Boundary terms in a cluster bound for the Hubbard model on the diamond chain at n = 8/9

Spin-½ electrons move on an infinite one-dimensional lattice with sites A, B and C in each cell. Each cell's bonds, with the far end's cell offset in brackets, are A–B, A–C, B–A(1), C–A(1). Coordination numbers are 4 for A, and 2 for B and C.

  H = −Σ_bonds t T_ij + Σ_sites U d_i,

with T_ij = Σ_σ (c†_iσ c_jσ + h.c.), n_i = n_i↑ + n_i↓ and d_i = n_i↑ n_i↓. Here t = 1 and U = 4. There are n = 8/9 electrons per site, or 8/3 per cell, and e is the ground-state energy per site.

Take the cluster A0 B0 C0 A1 B1 C1, with sites numbered 1 to 6 in that order. Sites are named by position, so B1 is site B of cell 1. Which equalities between the means of equivalent operators raise its lower bound on e most, once the weights of H's own terms are optimized?

Bounds are rounded outwards (lower ones down, upper ones up). Gaps and percentages come from the printed numbers.

Averaging a ground state over the lattice's symmetries keeps its energy and gives equivalent terms equal means. The equivalent sites are B ~ C. So if a cluster operator h has the same total coefficient, for each type of term, as one cell of H − μ Σ n_i, then 3e − (8/3)μ = ⟨h⟩, which is at least the lowest level λ of h over all sectors of particle number and Sᶻ. Each bound has its own best μ, and a cluster's means refer to a mixture of the lowest states of h with the right density. The cluster has the bonds 12 13 24 34 45 46. Equal weights give
  h = −(2/3)(T_12 + T_13 + T_24 + T_34 + T_45 + T_46) + 2(d_1 + d_2 + d_3 + d_4 + d_5 + d_6) − μ[0.5(n_1 + n_2 + n_3 + n_4 + n_5 + n_6)],
and e ≥ −0.8947 at μ ≈ 0.91. The largest sector has 400 states. Some of the means that should agree are (uncertified)
  d_1 0.107, d_4 0.124;
  d_2 0.093, d_5 0.038;
  T_12 1.058, T_24 0.622, T_45 1.071;
  n_1 0.933, n_4 0.860;
  n_2 0.985, n_5 0.786.
The optimized weights, at μ = 0.88, round to
  h = −1.07(T_12 + T_13)/2 − 1.95(T_24 + T_34)/2 − 0.98(T_45 + T_46)/2 + 0.74 d_1 + 3.26 d_4 + 6.27(d_2 + d_3)/2 + 1.73(d_5 + d_6)/2 − 0.06 n_1 − 0.82 n_4 − 1.29(n_2 + n_3)/2 − 0.47(n_5 + n_6)/2.
With 0, 1, 2, … electrons the lowest levels are about 0.00, −2.35, −4.09, −4.52, −4.845, −4.844, −4.843, −4.32, −3.50, −2.52, −0.62, 2.72, 6.72. The proved minimum gives e ≥ [−4.8452 + 0.88 × 8/3]/3 ≥ −0.8329. A separate certificate, not shown, has less rounded coefficients, and its own minimum over all particle numbers gives −0.8324.

Upper bounds come from trial states. Uncorrelated sites, filled at random so as to minimize just the on-site terms, have energy 0. A Hartree–Fock state in a quadrupled cell (local spins up to 0.38, hardly any net spin) gives e ≤ −0.6434. Matrix-product states of bond dimension 16, 40 and 100 give e ≤ −0.7171, −0.7277 and −0.7318. A gap is the distance from a lower bound to −0.7318, relative to the energy 0.7318 gained over the uncorrelated sites.

If operators F and G are equivalent in the lattice, a multiple of F − G may be added to h, and the best one forces ⟨F⟩ = ⟨G⟩. Below, operators are averaged over the permutations generated by (2 3)(5 6). We write S_i for the spin at i, X_ij = Σ_σ (c†_iσ c_jσ + h.c.) n_i,−σ, Y_ij = Σ_σ (c†_iσ c_jσ + h.c.)(n_i,−σ − n_j,−σ)², S_ij = ½ c†_i σ c_j + h.c. (σ being the Pauli matrices) and R_kij = c†_k↑ c†_k↓ (c_i↓ c_j↑ + c_j↓ c_i↑) + h.c. For the five types of operator whose means disagree most, among simple ones on up to three orbitals, imposing just the most violated relation gives
  T_56 − T_23, with mean 0.462: e ≥ −0.8242;
  n_4 T_56 − n_1 T_23, with mean 0.452: e ≥ −0.8238;
  n_2 T_56 − n_5 T_23, with mean 0.419: e ≥ −0.8245;
  Y_56 − Y_23, with mean 0.184: e ≥ −0.8289;
  S_2·S_3 − S_5·S_6, with mean 0.175: e ≥ −0.8275.
Each step below makes such trials and keeps the best, reoptimizing all coefficients. An arrow is a translation, and ~ another symmetry.
step | F | G | their sites | ⟨F⟩, ⟨G⟩ before | both after | lower bound | its rise as a share of the starting gap
1 | n_4 T_56 | n_1 T_23 | A1 B1 C1 → A0 B0 C0 | 0.323, −0.129 | −0.022 | −0.8238 | 8.5%
2 | S_1·S_23 | S_4·S_56 | A0 B0 C0 → A1 B1 C1 | −0.059, −0.193 | −0.138 | −0.8192 | 4.6%
3 | X_12 | X_45 | A0 B0 → A1 B1 | 0.368, 0.329 | 0.348 | −0.8163 | 2.9%
4 | S_2·S_56 | S_5·S_23 | B0 B1 C1 ~ B1 B0 C0 | −0.042, −0.067 | −0.050 | −0.8157 | 0.6%
5 | n_1 S_2·S_3 | n_4 S_5·S_6 | A0 B0 C0 → A1 B1 C1 | 0.093, 0.076 | 0.090 | −0.8154 | 0.3%
6 | X_54 | X_21 | B1 A1 → B0 A0 | 0.347, 0.329 | 0.336 | −0.8149 | 0.5%
7 | R_546 | R_234 | B1 A1 C1 ~ B0 C0 A1 | 0.027, 0.013 | 0.017 | −0.8144 | 0.5%
8 | d_2 T_13 | d_5 T_46 | B0 A0 C0 → B1 A1 C1 | 0.033, 0.026 | 0.032 | −0.8139 | 0.5%
9 | R_246 | R_534 | B0 A1 C1 ~ B1 C0 A1 | 0.029, 0.015 | 0.044 | −0.8137 | 0.2%

Optimizing the weights of H's terms imposes 6 relations and gives −0.8324. Whole families, with P_ij = c†_i↑ c†_i↓ c_j↓ c_j↑ + h.c., add to that:
family | more relations | lower bound | share of that gap closed
+ S_k·S_ij | 10 | −0.8172 | 15%
+ n_k S_i·S_j | 10 | −0.8219 | 10%
+ d_k T_ij | 10 | −0.8229 | 9.4%
+ n_k T_ij | 10 | −0.8230 | 9.3%
+ d_k S_i·S_j | 10 | −0.8231 | 9.2%
+ R_kij | 10 | −0.8236 | 8.7%
+ X_ij | 8 | −0.8241 | 8.3%
+ T_ij | 1 | −0.8242 | 8.2%
+ S_i·S_j | 3 | −0.8247 | 7.7%
+ Y_ij | 3 | −0.8256 | 6.8%
+ P_ij | 3 | −0.8290 | 3.4%
+ n_i d_j | 8 | −0.8301 | 2.3%
+ n_k n_i n_j | 3 | −0.8316 | 0.8%
+ n_i n_j | 3 | −0.8319 | 0.5%
+ d_i d_j | 3 | −0.8320 | 0.4%
+ the families on up to two orbitals together | 32 | −0.8147 | 18%
+ the families on up to three orbitals together | 95 | −0.8089 | 23%
The first eight families' largest mismatches at the optimized weights are S_1·S_23 −0.048 against S_4·S_56 −0.199; n_5 S_2·S_3 0.098 against n_2 S_5·S_6 −0.048; d_4 T_56 0.009 against d_1 T_23 −0.071; n_4 T_56 0.323 against n_1 T_23 −0.129; d_5 S_2·S_3 0.008 against d_2 S_5·S_6 −0.002; R_546 0.093 against R_213 0.009; X_56 0.213 against X_23 0.134; T_56 0.535 against T_23 0.073.
The last row took 11 s from a warm start, and the nine chosen relations reach 80% of its gain over their starting point.

The gap 0.0771 of the best bound splits among the terms of H by the difference of their uncertified means:
term | coefficient per site | mean in the bound | in the best trial state | part of the gap
d_i on A | 4/3 | 0.115 | 0.089 | −0.035
d_i on B and C | 8/3 | 0.066 | 0.057 | −0.024
T_ij | −4/3 | 0.853 | 0.751 | 0.136

Result: −0.8089 ≤ e ≤ −0.7318, a gap of 11%. The lower bound comes from adding the families on up to three orbitals together, by a separate certificate that is not shown. The best mean-field energy found, −0.6434, is too high by 0.0884 to 0.1655.